Sums of squares for the ladder with Ising legs and Heisenberg rungs in a field

Each cell n ∈ ℤ has two spins ½, with Pauli matrices (Xₙ, Yₙ, Zₙ) and (X′ₙ, Y′ₙ, Z′ₙ), and

H = Σₙ [XₙXₙ₊₁ + X′ₙX′ₙ₊₁ + 0.5 (XₙX′ₙ + YₙY′ₙ + ZₙZ′ₙ) − Zₙ − Z′ₙ].

Bound the ground-state energy per cell, e, by writing H as a constant plus squares.

Bounds are rounded outwards (lower ones down, upper ones up), but values after ≈ are rounded to the nearest. Gaps come from the printed numbers.

Term by term, e ≥ −5.5. Anticommuting terms do better: (0.5X₁X′₁ − Z₁)² = 1.25, (X′₁X′₂ + 0.5Y₁Y′₁ − Z′₁)² = 2.25 and (X₁X₂ + 0.5Z₁Z′₁)² = 1.25, so e ≥ −√1.25 − 1.5 − √1.25 ≥ −3.737.

A square A†A has a nonnegative mean, and a Pauli string's lies in [−1, 1]. Write ≃ for equality once summed over translates.
A = 4 − 3Z₁ − 3iX₁Y′₁ − 5iY₁X′₁ + 6Y₁Y′₁ has A†A = 95 − 60Z₁ − 60Z′₁ + 30X₁X′₁ + 30Y₁Y′₁ + 30Z₁Z′₁.
The summand of H is then ≃ (1/60) A†A − 19/12 + X₁X₂ + X′₁X′₂, so e ≥ −19/12 − 1 − 1 = −43/12 ≈ −3.5833.

A better choice:
B = 8 − 2X′₁X₂ + 4Y₂Y′₂ − 2Z₂Z′₂ + 5X′₁X′₂ + 3X₁Z′₁X₂ has B†B = 122 − 32X′₁X₂ − 4X₂X′₂ + 64Y₂Y′₂ − 32Z₂Z′₂ + 80X′₁X′₂ + 48X₁Z′₁X₂ ≃ 122 − 4X₁X′₁ + 64Y₁Y′₁ − 32Z₁Z′₁ − 32X′₁X₂ + 80X′₁X′₂ + 48X₁Z′₁X₂.
C = 7 − 5Z₁ − 3Z′₁ + 2X₁X′₁ − iY₁X′₁ + 3Z₁Z′₁ + X′₁X₂ + 5X₁X₂ − X₁Z′₁X₂ has C†C = 124 − 84Z₁ − 82Z′₁ + 48X₁X′₁ − 18Y₁Y′₁ + 72Z₁Z′₁ + 34X′₁X₂ + 80X₁X₂ − 44X₁Z′₁X₂.
The summand of H is then ≃ (5/448) B†B + (1/84) C†C − 1907/672 − (1/42) Z′₁ − (3/112) X₁X′₁ − (1/21) X′₁X₂ + (1/21) X₁X₂ + (3/28) X′₁X′₂ − (1/84) X₁Z′₁X₂, so e ≥ −695/224 ≈ −3.1027, after subtracting the sizes of the leftover strings.

A better choice:
D = 9 − 2X′₁X₂ + 4Y₂Y′₂ − 2Z₂Z′₂ + 6X′₁X′₂ + 3X₁Z′₁X₂ has D†D = 150 − 36X′₁X₂ − 8X₂X′₂ + 72Y₂Y′₂ − 36Z₂Z′₂ + 108X′₁X′₂ + 54X₁Z′₁X₂ ≃ 150 − 8X₁X′₁ + 72Y₁Y′₁ − 36Z₁Z′₁ − 36X′₁X₂ + 108X′₁X′₂ + 54X₁Z′₁X₂.
E = 7 − 2Z₂ + iY₁X′₁ − X′₁X₂ + Y₂Y′₂ + Z₂Z′₂ + 5X₁X₂ + X₁Z′₁X₂ has E†E = 83 + 10Z′₁ − 28Z₂ − 4Z′₂ − 10X₁X′₁ − 14X′₁X₂ − 2X₂X′₂ + 14Y₂Y′₂ + 14Z₂Z′₂ + 70X₁X₂ + 14X₁Z′₁X₂ − 10Z₁X′₁X₂ ≃ 83 − 28Z₁ + 6Z′₁ − 12X₁X′₁ + 14Y₁Y′₁ + 14Z₁Z′₁ − 14X′₁X₂ + 70X₁X₂ + 14X₁Z′₁X₂ − 10Z₁X′₁X₂.
F = 8 − 6Z₁ − 4Z′₁ + 2X₁X′₁ − 2iY₁X′₁ + 4Z₁Z′₁ + 2X′₁X₂ + 5X₁X₂ − 2X₁Z′₁X₂ has F†F = 173 − 120Z₁ − 132Z′₁ + 76X₁X′₁ − 32Y₁Y′₁ + 112Z₁Z′₁ + 52X′₁X₂ + 104X₁X₂ − 72X₁Z′₁X₂ − 4Z₁X′₁X₂.
G = Z₁ + 2X₁X′₁ + 2iY₁X′₁ − Z₁Z′₁ + 2X′₁X₂ has G†G = 14 − 8Z₁ − 2Z′₁ + 4X₁X′₁ + 4Y₁Y′₁ + 8X₁X₂ + 4Z₁X′₁X₂.
The summand of H is then ≃ 0.0093 D†D + 0.0016 E†E + 0.00725 F†F + 0.0109 G†G − 2.93465 + 0.002 Z₁ − 0.0308 Z′₁ − 0.001 X₁X′₁ − 0.0036 Y₁Y′₁ + 0.0004 Z₁Z′₁ − 0.0198 X′₁X₂ + 0.0468 X₁X₂ − 0.0044 X′₁X′₂ − 0.0026 X₁Z′₁X₂ + 0.0014 Z₁X′₁X₂, so e ≥ −3.04745, after subtracting the sizes of the leftover strings.

Matrix-product states of bond dimension χ give e ≤ −2.9302 (χ = 2) and −2.9325 (χ = 4 to 32). From its unrounded means, the best has ⟨D†D⟩ = 2.9, ⟨E†E⟩ = 2.16, ⟨F†F⟩ = 2.9 and ⟨G†G⟩ = 0.97. With their weights these contribute 0.027 + 0.003 + 0.021 + 0.011 = 0.062 to its excess of about 0.115 over −3.04745, and the leftover strings the rest. The best product state found has −2.8333, which puts the correlation energy at about 0.0992. Gaps to −2.9325 below are fractions of that.

A semidefinite program finds the best squares built from all strings, of limited length, in a window of sites (ordered 1, 1′, 2, …), with leftover terms of H bounded by their size:

most factors | most sites spanned | window | strings | e ≥ | gap | time
1 | 1 | 4 | 13 | −3.529 | 601% | 0.01 s
1 | 1 | 12 | 37 | −3.519 | 591% | 0.02 s
2 | 2 | 4 | 40 | −2.976 | 44% | 0.03 s
2 | 2 | 10 | 112 | −2.945 | 13% | 0.2 s
2 | 3 | 6 | 100 | −2.9372 | 4.7% | 0.1 s
3 | 3 | 4 | 112 | −2.976 | 44% | 0.07 s
3 | 3 | 6 | 208 | −2.9346 | 2.1% | 0.8 s
2 | 3 | 10 | 184 | −2.9355 | 3.0% | 0.9 s
3 | 4 | 6 | 397 | −2.9345 | 2.0% | 2 s

So −2.9345 ≤ e ≤ −2.9325. The lower bound comes from the row (3, 4, 6), by a separate certificate that is not printed. The row (2, 3, 6) falls from −2.9372 to −2.9384 when the squares may not use XₙX′ₙ anywhere, −2.9382 without the identity, −2.9379 without X′ₙ, −2.9379 without Xₙ, −2.9377 without XₙXₙ₊₁, −2.9377 without X′ₙX′ₙ₊₁, −2.9377 without Z′ₙ and −2.9377 without Zₙ. Other strings, which it uses no more than these, were not tested.

uncertified mean | best row's optimum | trial state
XₙXₙ₊₁ | −0.860 | −0.859
X′ₙX′ₙ₊₁ | −0.860 | −0.859
XₙX′ₙ | −0.876 | −0.873
YₙY′ₙ | −0.226 | −0.215
ZₙZ′ₙ | −0.106 | −0.091
Zₙ | 0.305 | 0.312
Z′ₙ | 0.305 | 0.312
X′ₙXₙ₊₁ | 0.854 | 0.854
XₙZ′ₙXₙ₊₁ | −0.337 | −0.340